A renormalized lower bound for the spin-1 Heisenberg chain with rhombic anisotropy and a field along x

Each site n ∈ ℤ has a spin Sₙ of length 1 (ħ = 1), and

H = Σₙ [Sₙ·Sₙ₊₁ − 0.1 [(Sˣₙ)² − (Sʸₙ)²] − 0.5 Sˣₙ].

Bound the ground-state energy per site, e, by consistent marginals that a matrix-product tensor compresses.

Bounds are rounded outwards (lower ones down, upper ones up). Gaps come from the printed numbers.

Turning every second spin by π about x makes the summand SˣₙSˣₙ₊₁ − SʸₙSʸₙ₊₁ − SᶻₙSᶻₙ₊₁ − 0.1 (Sˣₙ)² + 0.1 (Sʸₙ)² − 0.5 Sˣₙ, and all below is in that frame. Take the matrix-product state with A(+) = [[0, −1], [1, −7]], A(0) = [[1, −7], [7, 1]] and A(−) = [[12, 0], [0, 0]]. On the entries 11, 12, 22 of a symmetric M, its transfer map M → ΣAMAᵀ is [[145, −14, 50], [7, −49, 0], [50, 0, 50]], with leading eigenvalue 166.08. Contracting with the left and right fixed points [[0.699, −0.023], [−0.023, 0.301]] and [[0.699, 0.023], [0.023, 0.301]] (shown rounded) gives ⟨SˣₙSˣₙ₊₁⟩ = −0.3307, ⟨SʸₙSʸₙ₊₁⟩ = 0.3488, ⟨SᶻₙSᶻₙ₊₁⟩ = 0.6453, ⟨(Sˣₙ)²⟩ = 0.6058, ⟨(Sʸₙ)²⟩ = 0.6129 and ⟨Sˣₙ⟩ = 0.0710, so e ≤ −1.359. Bond dimension χ = 48 gives e ≤ −1.406. The best product state found has −1.051, which puts the correlation energy at about 0.355. Gaps to −1.406, in brackets below, are fractions of that.

Minimizing the energy over density matrices of a window whose left and right marginals agree gives e ≥ −2.003 on 2 sites (168%), −1.515 on 3 (31%), −1.504 on 4 (28%) and −1.442 on 5 (10%), the last in 10 s.

Beyond four sites, keep only ω = (1⊗W⊗1)ρ(1⊗W⊗1)ᵀ, of side 9χ², where W sends the inner spins to the product of their matrices: ++ → [[−1, 7], [−7, 48]], +0 → [[−7, −1], [−48, −14]], +− → [[0, 0], [12, 0]], 0+ → [[−7, 48], [1, −14]], 00 → [[−48, −14], [14, −48]], 0− → [[12, 0], [84, 0]], −+ → [[0, −12], [0, 0]], −0 → [[12, −84], [0, 0]], −− → [[144, 0], [0, 0]], and so on. If R and L multiply in one more spin's matrix on the right and on the left, the next length's ω′ ⪰ 0 has tr_right ω′ = (1⊗R)ω(1⊗R)ᵀ and tr_left ω′ = (L⊗1)ω(L⊗1)ᵀ. The state is also averaged over the rotation by π about x, which the four-site ρ must respect. The true state meets all these conditions whatever the tensor, so each entry below is a lower bound on e. A column ends when it stalls, closes the gap or grows costly.

sites | side of ρ | the tensor above | a χ = 3 tensor with energy −1.385
6 | 729 | −1.443 (10%), 0.3 s | −1.441 (9.9%), 2 s
8 | 6561 | −1.435 (8.2%), 0.3 s | −1.428 (6.2%), 4 s
12 | 3¹² | −1.433 (7.6%), 0.6 s | −1.424 (5.1%), 9 s
16 | 3¹⁶ | −1.433 (7.6%), 1 s | −1.424 (5.1%), 14 s

Compression leaves a gap of 0.018 at best in this table, 2.0 times smaller than the 0.036 of five full sites. A random χ = 2 tensor gives −1.450 (12%) on 12 sites. Altogether −1.424 ≤ e ≤ −1.406. The lower bound comes from the table's entry for 16 sites and χ = 3, and the upper from the state with χ = 48, by separate certificates that are not printed.

uncertified mean, in the turned frame | optimum on 16 sites, χ = 3 | a trial state of large χ
SˣₙSˣₙ₊₁ | −0.5070 | −0.5154
SʸₙSʸₙ₊₁ | 0.4130 | 0.3973
SᶻₙSᶻₙ₊₁ | 0.4896 | 0.4810
(Sˣₙ)² | 0.6951 | 0.7029
(Sʸₙ)² | 0.6251 | 0.6186
Sˣₙ | 0.0145 | 0.0082